Spin-polarized electrons in a Landau level at ν = 2/3 with V₁, V₃, V₅ and V₇ repulsion: bounds in the thermodynamic limit

Spin-polarized electrons are restricted to a Landau level of the infinite plane, at filling ν = 2/3. Pairs of relative angular momentum m have the energies V₁ = 1, V₃ = 1, V₅ = 1 and V₇ = 1, and the others none. The magnetic length is 1. Bound e, the least energy per particle of a translation-invariant state.

Bounds are rounded outwards (lower ones down, upper ones up). Gaps come from the printed numbers.

Uniform Hartree–Fock has e₀ = 2ν Σ V_m = 16/3. Fourier components b_G of the local filling add Σ b_G² U(G)/(2ν), where U = 4 Σ V_m L_m(G²) exp(−G²/2) = (16 − 64 G² + 68 G⁴ − (92/3) G⁶ + (20/3) G⁸ − (11/15) G¹⁰ + (7/180) G¹² − (1/1260) G¹⁴) exp(−G²/2). These periodic states (the crystals are triangular), averaged over translations, bound e from above. Each shows its first shells with |b_G| > 0.002, with U at the unrounded G, and r collects the other shells and the rounding.
Stripes of wave number 0.9, G ≈ 0.90, 1.80, 3.60: e₀ + (3/4)·[2·0.276²·(−3.267) + 2·0.138²·(−1.132) + 2·0.069²·(−1.010) + r] ≤ 4.916, with r ≈ −0.006.
Hole crystal, G ≈ 1.56, 2.69, 3.11: e₀ + (3/4)·[6·0.182²·(−0.016) + 6·0.055²·(−0.493) + 6·0.029²·(−1.315) + r] ≤ 5.320, with r ≈ −0.0002.
Two-hole bubbles, G ≈ 1.10, 1.90, 2.20: e₀ + (3/4)·[6·0.172²·(−2.025) + 6·0.013²·(−1.533) + 6·0.021²·(−1.478) + r] ≤ 5.031, with r ≈ −0.039.
Three-hole bubbles, G ≈ 0.90, 1.56, 1.80: e₀ + (3/4)·[6·0.170²·(−3.269) + 6·0.006²·(−0.016) + 6·0.027²·(−1.112) + r] ≤ 4.876, with r ≈ −0.039.

The pair projector on m has the Fourier transform 4π L_m(q²) exp(−q²/2), with Laguerre's L_m. A positive-definite interaction costs at least its Hartree energy less its self-energy, which for that projector is ν − (−1)^m per particle. Pairs with even m don't occur, so their energies can be changed freely, and the others can be lowered. So use any pair energies w_m with w_m ≤ V_m for odd m and P(x) = Σ w_m L_m(x) ≥ 0 for x = q² ≥ 0. As hole pairs can't be negative, the number of pairs per particle at each odd m is also at least 2(2ν − 1)/ν = 1. Then e ≥ 4 − (1/3) Σ_even w_m + (2/3) Σ_odd w_m.
With w₀, …, w₆ = 1.701, 1, 0.829, 0.591, 0.429, 0.232, 0.115, Σ w_m L_m(x) = 4.897 − 7.997 x + 9.221 x²/2! − 6.927 x³/3! + 3.314 x⁴/4! − 0.922 x⁵/5! + 0.115 x⁶/6!. An exact root count shows P ≥ 0, with local minima of 0.00061 at q ≈ 1.29, 0.017 at q ≈ 2.60 and 0.49 at q ≈ 3.95. So e ≥ 4 + (−1/3)·3.074 + (2/3)·1.823 ≥ 4.190.
With w₀, …, w₈ = 2.243, 1, 1.023, 0.988, 0.941, 0.732, 0.525, 0.282, 0.131, Σ w_m L_m(x) = 7.865 − 19.606 x + 34.418 x²/2! − 39.778 x³/3! + 31.516 x⁴/4! − 17.14 x⁵/5! + 6.167 x⁶/6! − 1.33 x⁷/7! + 0.131 x⁸/8!. An exact root count shows P ≥ 0, with local minima of 0.00091 at q ≈ 1.03, 0.00085 at q ≈ 2.36, 0.089 at q ≈ 3.44 and 8.6 at q ≈ 4.70. So e ≥ 4 + (−1/3)·4.863 + (2/3)·3.002 ≥ 4.380.

The table gives the best such bound, with w_m to six places, as more m are used, so its rows are separate certificates that can beat the more coarsely rounded working above. It also describes the dual optimum (uncertified): the rings where P = 0, which carry all its structure factor, and its pairs per particle in each channel, which would be 4/3 without correlations.
m ≤ | e ≥ | gap | first rings, q | pairs, m = 1, 3, … | time
0 | 4.000 | 192% | – | – | 6 ms
2 | 4.000 | 192% | – | – | 60 ms
4 | 4.000 | 192% | – | – | 0.3 s
6 | 4.192 | 150% | 1.28, 2.60, 3.96 | 1.19, 1.00, 1.00 | 0.3 s
8 | 4.381 | 108% | 1.03, 2.35, 3.44 | 1.38, 1.00, 1.00, 1.00 | 0.3 s
12 | 4.389 | 107% | 1.03, 2.33, 3.42 | 1.37, 1.02, 1.00, 1.00 | 0.4 s
20 | 4.399 | 104% | 1.03, 2.31, 3.38 | 1.38, 1.02, 1.00, 1.00 | 0.4 s
32 | 4.403 | 104% | 1.02, 2.31, 3.35 | 1.39, 1.01, 1.00, 1.00 | 1 s
So 4.403 ≤ e ≤ 4.876, with the lower bound from the row m ≤ 32, whose own certificate isn't printed. Gaps are shares of e₀ − 4.876 ≈ 0.457, and include the trial state's error.

Other fillings, with m ≤ 20:
ν | e ≥ | e ≤ | best state tried
1/6 | 0.000 | 0.521 | two-electron bubbles
1/4 | 0.284 | 1.039 | two-electron bubbles
1/3 | 0.799 | 1.751 | three-electron bubbles
2/5 | 1.341 | 2.403 | stripes of wave number 0.9
1/2 | 2.254 | 3.317 | stripes of wave number 0.9